The octupole polarizability of a Coulomb well with a repulsive 1/r² core, in two dimensions

One particle moves in the 2D continuum with H = −½∇² + V and V = 18/r² − 13/(2r). The positive function ψ = r⁶ exp(−r) solves Hψ = Eψ with E = −1/2, and so is the ground state. For W = r³ cos 3φ, bound α = 2⟨Wψ|(H − E)⁻¹|Wψ⟩/⟨ψ|ψ⟩ from both sides, using only averages in ψ. Bounds are rounded outwards. Widths are taken from the printed bounds; other table entries, intermediate steps and diagnostics use unrounded values.

As an exception, percentages come from the printed numbers.

The density ψ² has ⟨r⁴⟩ = 3570, ⟨r⁵⟩ = 32130, ⟨r⁶⟩ = 305235, ⟨r⁷⟩ = 3052350 and ⟨r⁸⟩ = 32049675. With u = rψ′/ψ, ⟨u²r⁴⟩ = 48195, ⟨u²r⁵⟩ = 546210 and ⟨u²r⁶⟩ = 6409935, and by parts ⟨2urᵏ⟩ = −(k + 2)⟨rᵏ⟩. The angular factor Y = cos 3φ has mean square 1/2, and −r²∇²Y = 9Y.

For a trial response Fψ, the energy above E is ½⟨|∇F|²⟩, so Hylleraas's principle reads α ≥ ⟨4FW − |∇F|²⟩. With F = f(r)Y this is (1/2)⟨4fr³ − f′² − 9f²/r²⟩. The best multiple of r³ gives Kirkwood's α ≥ (1/2)×610470²/64260 = 5799465/2 ≈ 2.899×10⁶. Adding r⁴ gives the matrix [64260, 674730; 674730, 7630875] and source v = (610470, 6104700), so f = 1045r³/68 − 19r⁴/34 and α ≥ (1/2)×(11940075/2) = 11940075/4 ≈ 2.9850×10⁶.

From above, take any flow J that carries the induced charge, −∇·(ψ²J) = 2ψ²W. Then ⟨4FW − |∇F|²⟩ = ⟨|J|² − |J − ∇F|²⟩, so α ≤ ⟨|J|²⟩ (Thomson's principle), with no need for a gap. For J = aY r̂ + br∇Y, any a(r) fixes 9b = 2r⁴ + ra′ + (1 + 2u)a, and α ≤ (1/2)⟨a² + 9b²⟩. A purely angular flow gives α ≤ (2/9)⟨r⁸⟩ = 7122150. For a = cr², the bound is (1/18)[128198700 − 2×3052350c + Bc²], with B = 4×48195 − 18×3570 = 128520. At c = 95/4 it is α ≤ 12378975/4 ≈ 3.095×10⁶. Two terms have B = [128520, 1285200; 1285200, 13735575] and the source 5v, so a = 95r²/4 and α ≤ 12378975/4 ≈ 3.0948×10⁶.

With n terms on each side (powers 3, 4, 2, 5, … in f, and one lower in a):
n | ms | α ≥ | α ≤ | width/α
1 | 0.7 | 2890000 | 3100000 | 6.8%
2 | 1 | 2980000 | 3100000 | 3.9%
3 | 3 | 3074800 | 3079400 | 0.15%
4 | 5 | 3077700 | 3079200 | 0.049%
6 | 9 | 3078870 | 3079040 | 0.0055%
8 | 19 | 3079002 | 3079030 | 0.00091%
12 | 43 | 3079026.7 | 3079028.2 | 4.9×10⁻⁵%

Before rounding, the width is exactly ⟨|J − ∇F|²⟩. The flow accounts for 10% of it at n = 1 and 17% at n = 2. Kirkwood's value, 5799465/2, is 5.8% too low. Read backwards with the last row, Unsöld's α ≤ 2⟨W²⟩/Δ limits the gap Δ from E to this channel's spectrum to at most 0.09914. The continuum is 1/2 above E, so the channel holds a bound state.